Temple's inequality by Wick ordering in two dimensions

A particle in two dimensions has H = −∇² + V with V = x⁴ − x²y + 4x² − xy + y² (ħ²/2m = 1). E₀ is its lowest energy. Enclose E₀ from the mean and variance of H in a Gaussian.

Bounds are rounded outwards (lower ones down, upper ones up), and energy variances are rounded up. Gaps and percentages come from the rounded numbers as printed.

The ground state is unchanged by every reversal of coordinates that keeps V; let E₁ be the next such level. With V₀ = 169x²/64 + 9y²/16,
  V − V₀ = (x² − y/2 − 1/128)² + (11/8)(x − 4y/11)² + (1/176)(y − 11/16)² − 45/16384
V₀'s first such excited state is the one that grows as y times its Gaussian, at 13/8 + 3/4 + 3/2 = 31/8, so E₁ ≥ 31/8 − 45/16384 > 19/5 = ρ. If E₁ ≥ ρ, then (H − E₀)(H − ρ) ≥ 0, so a state of mean energy η < ρ and variance σ² gives Temple's bounds η − σ²/(ρ − η) ≤ E₀ ≤ η.

If a Gaussian φ² gives x the variance α, the Wick powers :x²: = x² − α, :x³: = x³ − 3αx and :x⁴: = x⁴ − 6αx² + 3α² are orthogonal, with ⟨(:xⁿ:)²⟩ = n!αⁿ. Mixed powers are their products. In them, the constant term of Hφ/φ is η and the rest gives σ².

Take φ = e^(−x² − y²/2), with variances (1/4, 1/2). Then
  Hφ/φ = x⁴ − x²y − xy + 3
    = :x⁴: − :x²y: + (3/2):x²: − :xy: − (1/4):y: + 51/16
  σ² = (3/32) + (1/16) + (3/2)²(1/8) + (1/8) + (1/4)²(1/2) ≤ 0.594
with 47% of that from :x²:. So η = 51/16 and E₀ ≥ 51/16 − 0.594/(19/5 − 51/16) = 43467/19600 > 2.217.

Take φ = e^(−9x²/8 − y²/2), with variances (2/9, 1/2). Then
  Hφ/φ = x⁴ − x²y − 17x²/16 − xy + 13/4
    = :x⁴: − :x²y: + (13/48):x²: − :xy: − (2/9):y: + 683/216
  σ² = (128/2187) + (4/81) + (13/48)²(8/81) + (1/9) + (2/9)²(1/2) ≤ 0.251
with 44% of that from :xy:. So η = 683/216 and E₀ ≥ 683/216 − 0.251/(19/5 − 683/216) > 2.768.

So 2.768 ≤ E₀ ≤ 3.163, a gap of 13% of the zero-point energy. Numerically (uncertified) E₀ ≈ 3.1237. On the same scale the lower bounds 2.217 and 2.768 miss it by 29% and 11%, and the upper bounds 3.188 and 3.163 by 2.1% and 1.3%.